Searching for the best lower bound from a fixed number of operators: 5 electrons in 4 orbitals of NC···H···CH=CH₂ with H1 2.35 Å from C2 and 1.08 Å from C4

The reacting complex NC···H···CH=CH₂, with H1 2.35 Å from C2 and 1.08 Å from C4, in a straight line. We keep 5 electrons in 4 atom-centred combinations of ROHF/6-31G orbitals of the doublet, and freeze the other 24. They are 1 = s(H1), 2 = sp(C4→H1), 3 = sp(N), 4 = sp(C2).

Let a_p and b_p remove an up and a down electron from orbital p, and E_pq = a_p†a_q + b_p†b_q. Then H = Σ h_pq E_pq + ½ Σ (pq|rs) (E_pq E_rs − δ_qr E_ps) is defined by these rounded integrals, with h_pq = h_qp and (pq|rs) = (qp|rs) = (rs|pq). Any others are set to zero. That can drop small repulsion integrals, apart from their mean field, which we add to h. With that and the rounding, this H is only a model of the active space. Energies are in millihartree.
h11 = −1449, h22 = −1387, h33 = −1963, h44 = −1738, h12 = −460, h13 = −5, h14 = −59, h23 = 3, h24 = 21, h34 = 62
(11|11) = 835, (11|22) = 502, (11|33) = 142, (11|44) = 282, (22|22) = 811, (22|33) = 114, (22|44) = 191, (33|33) = 777, (33|44) = 290, (44|44) = 681
(12|12) = 13, (14|14) = 3, (34|34) = 2
(11|12) = 19, (11|13) = −3, (11|14) = −10, (11|24) = −3, (11|34) = 4, (22|12) = −2, (22|13) = −2, (22|14) = −8, (22|24) = −2, (22|34) = 2, (33|14) = −3, (33|34) = −7, (44|14) = −12, (44|24) = 12, (44|34) = 13

E₀ is the lowest energy of this finite-basis H for N↑ = 3 up and N↓ = 2 down electrons. Write u_p = a_p†a_p and d_p = b_p†b_p for the occupations. ⟨H⟩ is linear in the moments, the expectation values of normal-ordered products, which make up the reduced density matrices (RDMs). As H is real, we can take the state to be real, so that a product and its adjoint have the same moment. Minimizing ⟨H⟩ over all values of the moments that meet a chosen set of necessary conditions is a semidefinite program, and gives a lower bound (the variational 2-RDM method, or bootstrap).

The N-representability conditions that we impose are:
- Sum rules: ⟨(N↑ − 3)X⟩ = ⟨(N↓ − 2)X⟩ = 0, where X is 1, a_p†a_q or b_p†b_q.
- Box bounds: a product of occupations has a moment between 0 and 1, and any other moment is within ±0.5.
- ⟨A†A⟩ ≥ 0 for each single operator A that is a product of one or two creators or annihilators.
- The square O†O has ⟨O†O⟩ ≥ 0 for every real combination O of the operators in a chosen basis, so that their moment matrix ⟨A†B⟩ is positive semidefinite. It has a block for each way of changing N↑ and N↓: a†a (with b†b and 1), a†b, b†a, aa, ba, bb, a†a†, a†b†, b†b†, a, b, a† and b†. Complete blocks give the P (pair), Q (hole pair) and G (particle–hole) conditions.

This H is small enough to diagonalize, so we do that first. To make a trial state, we take the main kets of the exact lowest state, and optimize and round their amplitudes. This trial state, which we don't normalize, gives an upper bound. In its kets, pq creates the singlet pair a_p†b_q† + a_q†b_p†, pp creates a_p†b_p†, and a lone p creates a_p†.
ψ = 200|12 33 4⟩ + 189|22 33 4⟩ + 151|11 33 4⟩ + 43|12 44 3⟩ + 41|22 44 3⟩ + 31|11 44 3⟩ − 23|33 44 2⟩ − 17|11 33 2⟩ − 17|33 44 1⟩ + 16|22 33 1⟩ + 5|11 34 2⟩ − 4|14 33 2⟩ − 3|22 34 1⟩ + 2|11 23 4⟩ + 2|14 22 3⟩
Its energy is U ≈ −6431.604, and its correlation energy, counted from the determinant of its most occupied natural orbitals, is 14.2. The orbitals hold 0.91, 1.09, 1.96 and 1.04 electrons. By the gap we mean U minus the lower bound, and by a gain or loss a rise or fall of the lower bound. We also solve with complete blocks beforehand, and use that bound and E₀ to judge our progress and decide when to stop.

We start with the operators that act only within orbitals {1, 2} or {3, 4}:
Complete blocks: a, b, a†, b†
Block a†a: 1, u1, a1†a2, a2†a1, u2, u3, a3†a4, a4†a3, u4, d1, b1†b2, b2†b1, d2, d3, b3†b4, b4†b3, d4
Block a†b: a1†b1, a1†b2, a2†b1, a2†b2, a3†b3, a3†b4, a4†b3, a4†b4
Block b†a: b1†a1, b1†a2, b2†a1, b2†a2, b3†a3, b3†a4, b4†a3, b4†a4
Block aa: a2a1, a4a3
Block ba: b1a1, b2a1, b1a2, b2a2, b3a3, b4a3, b3a4, b4a4
Block bb: b2b1, b4b3
Block a†a†: a1†a2†, a3†a4†
Block a†b†: a1†b1†, a1†b2†, a2†b1†, a2†b2†, a3†b3†, a3†b4†, a4†b3†, a4†b4†
Block b†b†: b1†b2†, b3†b4†
The bound is then −6527.4.

We may add 11 operators, and want the smallest gap. We first choose them greedily. At each step we look for single operators or small groups that would rule out the current minimizer, and shortlist them, mainly by cheap estimates that use ψ. We try each candidate by solving again, and keep the one that raises the bound most per operator. Those that we show or work through are picked afterwards: the winner, and a sample that favours large gains and violations. Choices are made before rounding, and ties or very near ties are broken arbitrarily. Gains, losses and computed bounds follow from the rounded gaps, so a very small gain or loss shows as zero. Moments, matrix entries, weights and other diagnostics are each rounded from unrounded values, so they can disagree in the last digits, or show as zero when small. Numbers are computed in floating point unless they are called proved. Proved bounds are rounded outwards, and the windows between them come from the printed numbers, as do percentages. By the minimizer we mean the optimal moments, taken near their analytic centre if they aren't unique.

The dual solution is a certificate: it writes ⟨H⟩ as the bound plus nonnegative terms, such as weighted squares. A term's slack is its value in ψ, so the slacks add up to the gap and show where the bound, or ψ, falls short. In a tight certificate, an operator's square can therefore have a large weight only if the operator nearly annihilates ψ. A certificate's split into squares isn't unique, so squares that we quote in different places can come from different splits.

Step 1. The gap is 95.8. We try 48 candidates, and show 11.
Terms with most slack, taking at most one from each block: 28(0.5 + ⟨d4a2†a4⟩) has 14; 24(0.5 + ⟨u4b2†b4⟩) has 13.
(a) The minimizer has ⟨d3a1†a4⟩ = −0.5 (0.04 in ψ; coefficient −6 in ⟨H⟩, counting every term with this moment), ⟨d3a1†a3⟩ = −0.49 (0.01 in ψ; coefficient 0 in ⟨H⟩), ⟨d3⟩ = 0.95, ⟨u1d3⟩ = 0.43, ⟨u3d3⟩ = 0.95, ⟨u4d3⟩ = 0.93 and ⟨d3a3†a4⟩ = 0.00. For O = a1†b3 − a3†b3 − a4†b3,
⟨O†O⟩ = [⟨d3⟩ − ⟨u1d3⟩] + [⟨d3⟩ − ⟨u3d3⟩] + [⟨d3⟩ − ⟨u4d3⟩] + 2⟨d3a1†a3⟩ + 2⟨d3a1†a4⟩ − 2⟨d3a3†a4⟩ = 0.52 + 0.00 + 0.02 − 0.98 − 1.00 + 0.00 = −1.44, against 0.64 in ψ.
Adding a1†b3 would constrain ⟨d3a1†a4⟩ and ⟨u1b1†b3⟩, whose box-bound terms have slack 5 + 1 = 6. It gains 8.3.
(b) The minimizer has ⟨u3b1†b4⟩ = −0.5 (0.05 in ψ; coefficient −6 in ⟨H⟩), ⟨u4b1†b4⟩ = 0.5 (0.05 in ψ; coefficient −24 in ⟨H⟩), ⟨u3⟩ = 1.00, ⟨u4⟩ = 0.98, ⟨d4⟩ = 0.07, ⟨u3u4⟩ = 0.98 and ⟨d1d4⟩ = 0.02. For O = b1†b4 + 0.7 u3 − 0.7 u4,
⟨O†O⟩ = [⟨d4⟩ − ⟨d1d4⟩] + 0.49⟨u3⟩ + 0.49⟨u4⟩ + 1.4⟨u3b1†b4⟩ − 1.4⟨u4b1†b4⟩ − 0.98⟨u3u4⟩ = 0.05 + 0.49 + 0.48 − 0.70 − 0.70 − 0.96 = −1.34, against 0.03 in ψ.
Adding b1†b4 would constrain ⟨u3b1†b4⟩, ⟨d2b1†b4⟩, ⟨u4b1†b4⟩, ⟨d1b2†b4⟩ and 2 more, whose box-bound terms have slack 6 + 5 + 4 + 3 + 4 = 22. It gains 21.1.
Gains from other candidates: a3†a1 → 10.8; a4†a2 → 22.8; b2†b4 → 26.2; b3†b1 → 11.6; b4†b1 → 20.6; b4a2 → 15.1; a1†b3† → 11.9; a3†b1† → 12.0; b2†b3† → 4.9.
We keep b2†b4, which moves an electron from sp(C2) to sp(C4→H1).

In tables, O combines the new operators, and perhaps some already in the basis, so that its square has a negative average at the minimizer.

Step 2. The gap is 69.6. We try 48 candidates, and show 9.
The off-diagonal moments that lower the minimizer's energy most, relative to ψ, are ⟨d4a2†a4⟩ = −0.5 (0.00 in ψ; coefficient 24 in ⟨H⟩), ⟨d4a1†a4⟩ = 0.5 (0.00 in ψ; coefficient −24 in ⟨H⟩) and ⟨u4b1†b4⟩ = 0.5 (0.05 in ψ; coefficient −24 in ⟨H⟩).
The minimizer has ⟨d4a2†a4⟩ = −0.5 (0.00 in ψ; coefficient 24 in ⟨H⟩), ⟨d1a2†a4⟩ = 0.5 (−0.02 in ψ; coefficient −6 in ⟨H⟩), ⟨u2⟩ = 0.57, ⟨d1⟩ = 0.46, ⟨d4⟩ = 0.07, ⟨u2u4⟩ = 0.55 and ⟨d1d4⟩ = 0.02. For O = a4†a2 + 0.8 d4 − 0.5 d1,
⟨O†O⟩ = [⟨u2⟩ − ⟨u2u4⟩] + 0.64⟨d4⟩ + 0.25⟨d1⟩ + 1.6⟨d4a2†a4⟩ − ⟨d1a2†a4⟩ − 0.8⟨d1d4⟩ = 0.02 + 0.04 + 0.12 − 0.80 − 0.50 − 0.02 = −1.14, against 0.15 in ψ.
Adding a4†a2 would constrain ⟨d4a2†a4⟩, ⟨u2a1†a4⟩, ⟨u3a2†a4⟩, ⟨d3a2†a4⟩ and ⟨d1a2†a4⟩, whose box-bound terms have slack 14 + 5 + 3 + 2 + 1 = 25. It gains 23.6.
Other candidates:
add | O | ⟨O†O⟩ | in ψ | gain
a2†a4 | d4 + 0.9 a2†a4 − 0.6 d1 | −0.88 | 0.57 | 20.1
a3†a1 | a3†a1 − 0.7 a3†a4 + 0.7 d4 | −1.2 | 0.02 | 10.9
a4†a1 | a4†a1 − a4†a3 | −0.94 | 0.008 | 20.2
b3†b1 | b3†b1 + 0.8 d4 − 0.5 u1 | −1.2 | 0.16 | 7.2
a1†b4 | a1†b4 + a4†b4 | −1.0 | 0.02 | 7.4
a3†b1 | a3†b1 − a3†b4 | −1.2 | <0.01 | 12.2
a4a1, a4a2 | a2a1 − 0.7 a4a1 + 0.7 a4a2 | −1.1 | 0.01 | 6.5
a3†b1† | a3†b1† + a3†b4† | −1.2 | <0.01 | 12.0
We keep a4†a2, which moves an electron from sp(C4→H1) to sp(C2).

Step 3. The gap is 46.0. We try 49 candidates, and show 11.
Off the diagonal, the energy is lowered most by ⟨d4a1†a4⟩ = 0.5 (0.00 in ψ; coefficient −24 in ⟨H⟩), ⟨u4b1†b4⟩ = 0.5 (0.05 in ψ; coefficient −24 in ⟨H⟩), ⟨u1b1†b4⟩ = 0.5 (0.02 in ψ; coefficient −20 in ⟨H⟩) and ⟨d1a1†a4⟩ = 0.5 (0.02 in ψ; coefficient −20 in ⟨H⟩).
The minimizer has ⟨a2†b4†b2a4⟩ = 0.073 (−0.01 in ψ; coefficient 0 in ⟨H⟩), ⟨u2a1†a4⟩ = 0.104 (0.05 in ψ; coefficient −16 in ⟨H⟩), ⟨u2⟩ = 0.570, ⟨d2⟩ = 0.52, ⟨u1u2⟩ = 0.02, ⟨u2u4⟩ = 0.549, ⟨d2d4⟩ = 0.03 and ⟨a1†b2†b4a2⟩ = 0.09. For O = a4†a2 + 0.2 a1†a2 − 0.2 b4†b2,
⟨O†O⟩ = [⟨u2⟩ − ⟨u2u4⟩] + 0.04[⟨u2⟩ − ⟨u1u2⟩] + 0.04[⟨d2⟩ − ⟨d2d4⟩] − 0.4⟨u2a1†a4⟩ − 0.4⟨a2†b4†b2a4⟩ − 0.08⟨a1†b2†b4a2⟩ = 0.0210 + 0.0220 + 0.0196 − 0.0416 − 0.0292 − 0.0072 = −0.0154, against 0.027 in ψ.
Adding b4†b2 gains 5.0.
Other candidates:
add | O | ⟨O†O⟩ | in ψ | gain
a1†a4 | a3†a4 − 0.9 a1†a4 + 0.9 d4 | −1.2 | 0.49 | 13.3
a3†a1 | a3†a1 − 0.7 u2 + 0.5 d3 | −1.0 | 0.14 | 7.0
a3†a1, b1†b3, b3†b1 | d4 + 0.6 a3†a1 + 0.6 b3†b1 + 0.4 b1†b3 | −1.4 | 0.16 | 15.5
a4†a1 | a4†a1 − 0.7 a4†a3 − 0.7 d4 | −1.3 | 0.03 | 14.4
b3†b1 | b3†b1 + 0.8 d4 − 0.5 u1 | −1.2 | 0.16 | 7.0
a3†b1 | a3†b1 − a3†b4 | −1.2 | <0.01 | 12.1
b3†a1 | b3†a1 − b3†a4 | −1.1 | 0.06 | 11.6
b3b2 | b2b1 + 0.6 b3b2 | −0.40 | 0.19 | 1.9
a3†b1† | a3†b1† + a3†b4† | −1.2 | <0.01 | 12.0
b2†b3† | b1†b2† + b2†b3† | −1.0 | 0.05 | 1.9
We keep a4†a1, which moves an electron from s(H1) to sp(C2). The new certificate has a4†a1 in the square of a4†a1 − 0.53 a4†a2 + 0.29 u2 − 0.54 + …, with weight 184, and its cross terms with a4†a1 supply −194 of the coefficient −920 of ⟨a1†a2⟩ in ⟨H⟩.

Step 4. The gap is 31.6. We try 46 candidates, and show 11.
Terms with most slack: 10(0.5 + ⟨u3b1†b4⟩) has 6; 8.0(0.5 − ⟨u4b1†b4⟩) has 3.6; 6.0(0.5 − ⟨d1a1†a3⟩) has 3.0.
Off the diagonal, the energy is lowered most by ⟨u4b1†b4⟩ = 0.5 (0.05 in ψ; coefficient −24 in ⟨H⟩), ⟨u1b1†b4⟩ = 0.5 (0.02 in ψ; coefficient −20 in ⟨H⟩) and ⟨b1†b4⟩ = 0.10 (0.05 in ψ; coefficient −118 in ⟨H⟩).
The minimizer has ⟨u4b1†b3⟩ = −0.5 (0.00 in ψ; coefficient 0 in ⟨H⟩), ⟨u4⟩ = 0.98, ⟨u4d1⟩ = 0.46 and ⟨u4d3⟩ = 0.93. For O = b3†a4 − 0.6 b1†a4,
⟨O†O⟩ = [⟨u4⟩ − ⟨u4d3⟩] + 0.36[⟨u4⟩ − ⟨u4d1⟩] + 1.2⟨u4b1†b3⟩ = 0.05 + 0.19 − 0.60 = −0.36, against 0.24 in ψ.
Adding b1†a4 would constrain ⟨u4b1†b4⟩ and ⟨u4b1†b3⟩, whose box-bound terms have slack 3.6 + 2.0 = 5.6. It gains 4.2.
Other candidates:
add | O | ⟨O†O⟩ | in ψ | gain
a3†a1 | a3†a1 + 0.9 d4 | −0.81 | 0.040 | 4.9
b1†b4 | b1†b4 + 0.7 u3 − 0.7 u4 | −1.3 | 0.03 | 17.7
b3†b1 | b3†b1 + 0.8 d4 − 0.5 u1 | −1.1 | 0.16 | 7.2
a3†b1 | a3†b1 − a3†b4 | −1.2 | <0.01 | 12.1
b3†a1 | b3†a1 − b3†a3 | −0.92 | 0.063 | 4.1
b4†a1 | b4†a1 + 0.9 b1†a1 − 0.4 b4†a3 | −0.51 | 0.77 | 2.1
b1a4 | b4a4 − 0.7 b1a4 | −0.42 | 0.20 | 9.3
a2†b3† | a2†b3† − 0.8 a2†b1† | −0.54 | 0.20 | 4.4
a3†b1† | a3†b1† + a3†b4† | −1.2 | <0.01 | 11.9
a3†b2† | a3†b2† − 0.7 a1†b2† | −0.53 | 0.15 | 1.9
We keep b1†b4, which moves an electron from sp(C2) to s(H1).

Steps 5 to 9, showing only what we keep:
step | gap | add | O | ⟨O†O⟩ | in ψ | gain
5 | 13.87 | a1†b3† | a1†b3† + a3†b3† | −1.0 | 0.02 | 6.58
6 | 7.29 | a1†b4† | a3†b4† + 0.6 a1†b4† | −0.43 | 0.18 | 3.48
7 | 3.81 | b3†b1 | b3†b1 − 0.7 u2 + 0.5 u3 | −0.80 | 0.15 | 2.14
8 | 1.673 | a3†b2 | a3†b2 − 0.8 a1†b2 | −0.63 | 0.17 | 1.064
9 | 0.609 | b4†b1 | b3†b1 + d4 − 0.8 a4†a1 − 0.3 b4†b1 + 0.2 b4†b3 + 0.1 a2†a1 | −0.0078 | 0.00061 | 0.403

With 9 operators added, the bound is −6431.810 and the gap is 0.206. We stop here, because the gap is already small enough. From now on we allow only 9 operators, instead of 11.

Later choices can make earlier ones redundant, so we next try swaps. We take out each of the added operators in turn, try up to 20 likely others in its place, and list the best of them. For up to seven rounds we make the best swap, unless it gains very little. After the first round, a table may show only the best swap and a random sample of the others.

Swap 1. The gap is 0.206.
Terms with most slack: the square of d4 − 0.96 a3†a4 − 0.55 u2 + 0.54 + … with weight 197 has 0.07; the square of a3†b2 − 0.9 a4†b4 + 0.86 a2†b2 + 0.62 a1†b2 + … with weight 71 has 0.018.
take out | gap without it | put in | gap then
a4†a1 | 6.73 | a1†a4 | 2.442
a4†a2 | 17.01 | a2†a4 | 1.851
b1†b4 | 0.555 | b1†b3 | 0.263
b2†b4 | 15.97 | a4†b2 | 0.320
b3†b1 | 2.330 | b1†b3 | 0.244
b4†b1 | 0.609 | b1†b3 | 0.251
a3†b2 | 1.238 | a3†b1 | 0.216
a1†b3† | 3.19 | a3†b1 | 0.190
a1†b4† | 3.33 | a3†a1 | 0.318
Without a1†b3†, the minimizer has ⟨d1a1†a3⟩ = 0.5 (0.00 in ψ; coefficient −6 in ⟨H⟩), ⟨d1⟩ = 0.46, ⟨u1d1⟩ = 0.16 and ⟨u3d1⟩ = 0.46. For O = a3†b1 + 0.7 a1†b1,
⟨O†O⟩ = [⟨d1⟩ − ⟨u3d1⟩] + 0.49[⟨d1⟩ − ⟨u1d1⟩] − 1.4⟨d1a1†a3⟩ = 0.00 + 0.15 − 0.70 = −0.55, against 0.14 in ψ.
We swap a1†b3† for a3†b1.

Swap 2. The gap is 0.190.
Slack in each block or other part of the certificate, leaving out any that rounds to zero: a†a 0.165, a†b 0.011, ba 0.002, a†b† 0.011, a† 0.001.
Off the diagonal, the energy is lowered most by ⟨a1†a4⟩ = 0.0485 (0.0473 in ψ; coefficient −118 in ⟨H⟩), ⟨u4b1†b4⟩ = 0.054 (0.050 in ψ; coefficient −24 in ⟨H⟩) and ⟨u4b2†b4⟩ = 0.047 (0.051 in ψ; coefficient 24 in ⟨H⟩).
take out | gap without it | put in | gap then
a4†a1 | 12.50 | a1†a4 | 2.563
a4†a2 | 17.01 | a2†a4 | 1.855
b2†b4 | 15.80 | a4†b2 | 0.259
b3†b1 | 3.32 | b1†b3 | 0.323
a1†b4† | 1.664 | a1†a4 | 0.123
We swap a1†b4† for a1†a4.

Swap 3. The gap is 0.123.
Slack by part: a†a 0.099, a†b 0.015, b†a 0.003, a†b† 0.004, a† 0.002.
Terms with most slack: the square of d1 − 0.97 u4 + 0.58 a2†a1 + 0.68 + … with weight 173 has 0.042; the square of a2†b2 − 0.71 a2†b1 + 0.36 a1†b2 + 0.16 a3†b4 + … with weight 468 has 0.010.
take out | gap without it | put in | gap then
a1†a4 | 1.664 | a2†a4 | 0.176
a4†a1 | 3.23 | a1†b4 | 0.445
a4†a2 | 16.96 | a2†a4 | 0.647
b2†b4 | 16.84 | b4†b2 | 0.253
b3†b1 | 3.23 | b1†b3 | 0.115
b4†b1 | 1.604 | b4†b2 | 0.429
Without b3†b1, the minimizer has ⟨u1b1†b3⟩ = 0.5 (0.00 in ψ; coefficient −6 in ⟨H⟩), ⟨u4b1†b3⟩ = −0.5 (0.00 in ψ; coefficient 0 in ⟨H⟩), ⟨u1⟩ = 0.45, ⟨u4⟩ = 1.00, ⟨d3⟩ = 0.96, ⟨u1u4⟩ = 0.45 and ⟨d1d3⟩ = 0.44. For O = u1 − b1†b3 − 0.7 u4,
⟨O†O⟩ = ⟨u1⟩ + [⟨d3⟩ − ⟨d1d3⟩] + 0.49⟨u4⟩ − 2⟨u1b1†b3⟩ − 1.4⟨u1u4⟩ + 1.4⟨u4b1†b3⟩ = 0.45 + 0.52 + 0.49 − 1.00 − 0.63 − 0.70 = −0.87, against 0.84 in ψ.
We swap b3†b1 for b1†b3.

Swap 4. The gap is 0.115.
take out | gap without it | put in | gap then
a1†a4 | 1.785 | a2†a4 | 0.182
a4†a1 | 3.22 | a1†b4 | 0.417
a4†a2 | 16.95 | a2†a4 | 0.593
b1†b3 | 3.23 | b3†b1 | 0.123
b1†b4 | 2.462 | b4†b2 | 0.622
b2†b4 | 16.80 | b4†b2 | 0.182
b4†b1 | 1.450 | a1†b4† | 0.354
a3†b1 | 3.13 | a3†a1 | 0.147
a3†b2 | 2.132 | a3†a1 | 0.142
These swaps would gain very little, if anything, so we stop.

A greedy search favours the blocks that it has already opened. So for each block that lacks more than 4 operators at the start, we also try filling it first, and using the others only once it stops gaining. In both stages we undo any last steps that gain little per operator. These are the operators picked, with the gap after each:
Block a†a first: b2†b4 → 69.6; a4†a2 → 46.0; a4†a1 → 31.6; b1†b4 → 13.87; b1†b3 → 8.48; a1†a3 → 3.43; a2†a4 → 1.489; b4†b1 → 0.222; a1†a4 → 0.139.
Block a†b first: a4†b2 → 77.8; a2†b4 → 63.9; a3†b1 → 50.4; a1†b4 → 41.5; a4†b1 → 29.85; a1†b3 → 22.19; a2†b3 → 20.23; a3†b2 → 19.51; b1†b4 → 9.48.
Block b†a first: b3†a1 → 84.2; b2†a4, b4†a1 and b4†a2 → 65.4; b1†a4 → 61.8; b3†a2 → 51.6; b1†a3 → 50.3; b2†a3 → 48.9; b2†b4 → 26.32.
Block ba first: b4a2 → 80.7; b4a1 → 68.6; b1a4 → 58.7; b2a4 → 41.6; b3a1, b3a2 and b1a3 → 32.3; b2a3 → 29.83; a1†a4 → 14.47.
Block a†b† first: a4†b2† → 77.5; a1†b3† → 64.3; a2†b4† → 53.7; a3†b1† → 44.1; a4†b1† → 35.4; a1†b4† → 24.55; a3†b2† → 20.42; a2†b3† → 19.94; b1†b4 → 9.85.
We also try a beam search, with a tighter shortlist. It extends each basis by only its most promising candidates, and keeps the best four such bases of each size, counting those with equal gaps as one. It picks these, with the gap after each: b2†b4 → 69.6; a4†a2 → 46.0; a4†a1 → 31.6; b1†b4 → 13.87; b3†b1 → 8.64; a3†a1 → 3.61; a1†b4† → 0.709; b4†b1 → 0.246; a2†a4 → 0.101.

We can also work downwards, by completing blocks and then repeatedly dropping the new operators that the certificate needs least, until few enough are left:
blocks completed | new operators | gap with them all | left after pruning | gap
a†a | 16 | 0.038 | a1†a4, a4†a1, a4†a2, b1†b3, b1†b4, b2†b4, b3†b2, b4†b1, b4†b2 | 5.05
all | 64 | 0.027 | a1†a4, b3†b2, b4†b2, a1†b3, a1†b4, a2†b3, a2†b4, a1†b4†, b1†b4† | 11.87

The best choice that we kept is a2†a4, a3†a1, a4†a1, a4†a2, b1†b4, b2†b4, b3†b1, b4†b1 and a1†b4†, with a gap of 0.101 against the greedy 0.206. It has 7 operators in common with the greedy choice.

Completing every block, which gives all of P, Q and G, would leave a gap of 0.027. Adding the T1 and T2 conditions as well, ⟨O†O + OO†⟩ ≥ 0 for every cubic O, would leave 0.026.

The sum-of-squares certificate for the conditions that we chose, rounded to rational numbers and verified in exact arithmetic, proves E₀ ≥ −6431.705. These are some of its main squares:
weight | operator | slack
1112 | d2 + 0.54 d1 − 0.43 b2†b1 − 0.94 + … | 0.016
546 | u2 + 0.59 u4 + 0.41 u1 − 1.19 + … | 0.012
496 | a2†b2 + 0.74 a1†b2 − 0.47 a2†b1 − 0.06 a1†b1 + … | 0.004
333 | d1 + 0.54 b2†b1 + 0.54 u1 − 0.97 + … | 0.025
190 | u4 + 0.74 d4 − 0.6 a4†a1 − 1.26 + … | 0.014
155 | a1†b1 + 0.97 a2†b1 − 0.3 a1†b2 − 0.03 a4†b3 + … | 0.001
The operator d2 − 1.1 b2†b1 takes an electron from the antibonding combination of sp(C4→H1) and s(H1), φ2 − 1.1φ1 (where φ_p is orbital p), which holds only 0.008 down electrons. So its square averages to only 0.017 in ψ, against 0.54 for d2 alone.
To see why u4 and the constant go together, note that u4|12 33 4⟩ = |12 33 4⟩. So this ket of ψ is annihilated by u4 − 1. Its square averages to 0.004 in ψ, against 1.0 for u4 alone.
The operator a2†b2 + 0.9 a1†b2 puts an electron into the bonding combination of sp(C4→H1) and s(H1), φ2 + 0.9φ1, which already holds 0.99 up electrons. So its square averages to only 0.0063 in ψ, against 0.28 for a2†b2 alone.

With the trial state, we have proved −6431.705 ≤ E₀ ≤ −6431.603, a window of 0.102, or 0.72% of ψ's correlation energy. Our earlier diagonalization gave E₀ ≈ −6431.630, so the lower bound is off by 0.075 and the upper by 0.027.